Low levels of a sum of two powers in six dimensions, bounded by tangent power laws

In the continuum in six dimensions, H = −∇² + V(r) (ħ = 1, mass ½), with V(r) = r − 15/√r. A level (n,ℓ) has n radial nodes and angular momentum ℓ. Bound (0,0), (0,1), (0,2), (1,1), (0,3), (1,2), (0,4), (1,3) and (3,0), with errors relative to each level's kinetic energy.

Bounds are rounded outwards (lower ones down, upper ones up). Errors and gaps come from the printed numbers.

Here V′ = 7.5/r^(3/2) + 1 is positive, and V″ = −11.25/r^(5/2). If V is a convex function of h(r), each tangent c + a h lies below V and bounds every level from below, by min–max. Concavity gives upper bounds. Any contact radius t is valid. The tables round the best t, and give the tangent's a and c, the level in the potential a h, and the bound that results. Errors are measured from the middle of the node count's intervals, in the last table.

For h = −1/r, rV″ + 2V′ = 3.75/r^(3/2) + 2 is positive, so V is convex in h. Then a = 7.5√t + t² and c = 2t − 7.5/√t. The Coulomb levels give E ≥ c − 0.25a²/N², with N = n + ℓ + 2.5. This is best where t³V′ = 7.5t^(3/2) + t³ equals 2N².
level | N | t | a | c | level of a h | lower | error
(0,0) | 2.5 | 1.25 | 9.9478 | −4.208 | −3.958 | −8.17 | 13%
(0,1) | 3.5 | 1.82 | 13.4305 | −1.9194 | −3.6812 | −5.61 | 11%
(0,2) | 4.5 | 2.4 | 17.38 | −0.041 | −3.729 | −3.77 | 9.0%
(1,1) | 4.5 | 2.4 | 17.38 | −0.041 | −3.729 | −3.77 | 26%
(0,3) | 5.5 | 2.9 | 21.182 | 1.396 | −3.708 | −2.32 | 8.2%
(1,2) | 5.5 | 2.9 | 21.182 | 1.396 | −3.708 | −2.32 | 23%
(0,4) | 6.5 | 3.4 | 25.389 | 2.733 | −3.814 | −1.09 | 7.4%
(1,3) | 6.5 | 3.4 | 25.389 | 2.733 | −3.814 | −1.09 | 21%
(3,0) | 5.5 | 2.9 | 21.182 | 1.396 | −3.708 | −2.32 | 49%

For h = r², rV″ − V′ = −18.75/r^(3/2) − 1 is negative, so V is concave in h. Then a = 3.75/t^(5/2) + 0.5/t and c = 0.5t − 18.75/√t. The oscillator gives E ≤ c + M√a, with M = 4n + 2ℓ + 6. This is best where t³V′ = 7.5t^(3/2) + t³ equals 0.5M².
level | M | t | a | c | level of a h | upper | error
(0,0) | 6 | 1.54 | 1.599 | −14.339 | 7.587 | −6.75 | 23%
(0,1) | 8 | 2.1 | 0.8249 | −11.889 | 7.266 | −4.62 | 16%
(0,2) | 10 | 2.6 | 0.53634 | −10.328 | 7.324 | −3.00 | 12%
(1,1) | 12 | 3.1 | 0.38292 | −9.099 | 7.426 | −1.67 | 29%
(0,3) | 12 | 3.1 | 0.38292 | −9.099 | 7.426 | −1.67 | 9.3%
(1,2) | 14 | 3.6 | 0.2914 | −8.082 | 7.557 | −0.52 | 24%
(0,4) | 14 | 3.6 | 0.2914 | −8.082 | 7.557 | −0.52 | 7.6%
(1,3) | 16 | 4.1 | 0.23212 | −7.210 | 7.709 | 0.50 | 20%
(3,0) | 18 | 4.5 | 0.1984 | −6.589 | 8.018 | 1.43 | 41%

For h = −1/√r, rV″ + 3V′/2 = 1.5 is positive, so V is convex in h. Then a = 15 + 2t^(3/2) and c = 3t. By scaling, E ≥ c + ε a^(4/3), where ε is a node-count bound for −∇² − 1/√r.
level | ε | t | a | c | level of a h | lower | error
(0,0) | −0.24888 | 1.32 | 18.033 | 3.960 | −11.769 | −7.81 | 3.7%
(0,1) | −0.2006 | 1.89 | 20.1966 | 5.670 | −11.033 | −5.37 | 4.2%
(0,2) | −0.17047 | 2.4 | 22.436 | 7.200 | −10.787 | −3.59 | 4.1%
(1,1) | −0.16458 | 2.6 | 23.385 | 7.800 | −11.006 | −3.21 | 11%
(0,3) | −0.14958 | 2.9 | 24.877 | 8.700 | −10.863 | −2.17 | 4.1%
(1,2) | −0.14538 | 3.1 | 25.916 | 9.300 | −11.150 | −1.85 | 11%
(0,4) | −0.1341 | 3.4 | 27.539 | 10.200 | −11.152 | −0.96 | 4.0%
(1,3) | −0.13093 | 3.5 | 28.096 | 10.500 | −11.183 | −0.69 | 11%
(3,0) | −0.13672 | 3.3 | 26.9895 | 9.900 | −11.069 | −1.17 | 21%

For h = r, V″ = −11.25/r^(5/2) is negative, so V is concave in h. Then a = 7.5/t^(3/2) + 1 and c = −22.5/√t. By scaling, E ≤ c + ε a^(2/3), where ε is a node-count bound for −∇² + r.
level | ε | t | a | c | level of a h | upper | error
(0,0) | 3.8176 | 1.47 | 5.2081 | −18.558 | 11.470 | −7.08 | 15%
(0,1) | 4.6582 | 2 | 3.6517 | −15.910 | 11.046 | −4.86 | 9.4%
(0,2) | 5.4291 | 2.6 | 2.7890 | −13.954 | 10.757 | −3.19 | 6.7%
(1,1) | 5.9858 | 2.9 | 2.5187 | −13.212 | 11.081 | −2.13 | 17%
(0,3) | 6.1487 | 3.1 | 2.3741 | −12.779 | 10.942 | −1.83 | 5.0%
(1,2) | 6.6697 | 3.4 | 2.1963 | −12.202 | 11.269 | −0.93 | 13%
(0,4) | 6.8285 | 3.5 | 2.1454 | −12.027 | 11.359 | −0.66 | 3.9%
(1,3) | 7.3215 | 3.9 | 1.9738 | −11.393 | 11.520 | 0.13 | 10%
(3,0) | 7.7098 | 4.2 | 1.8713 | −10.979 | 11.708 | 0.73 | 24%

A validated node count gives the true levels. They are shown with the gap between the best bounds above, the uncertified kinetic energy and mean radius, and the local power 1 + rV″/V′ there:
level | E between | envelope gap | ⟨T⟩ | ⟨r⟩ | power
(0,0) | −7.663 and −7.662 | 18% | 4.00 | 1.45 | −0.22
(0,1) | −5.214 and −5.213 | 14% | 3.75 | 2.01 | −0.09
(0,2) | −3.439 and −3.438 | 11% | 3.69 | 2.54 | 0.03
(1,1) | −2.787 and −2.786 | 28% | 3.82 | 2.90 | 0.10
(0,3) | −2.017 and −2.016 | 9.1% | 3.72 | 3.05 | 0.12
(1,2) | −1.431 and −1.430 | 24% | 3.86 | 3.39 | 0.18
(0,4) | −0.809 and −0.808 | 7.9% | 3.80 | 3.53 | 0.20
(1,3) | −0.269 and −0.268 | 21% | 3.94 | 3.85 | 0.25
(3,0) | −0.282 and −0.281 | 46% | 4.14 | 4.04 | 0.28

Of the eight steps between these levels in order of energy, the envelopes prove (0,0) < (0,1) and (0,1) < (0,2).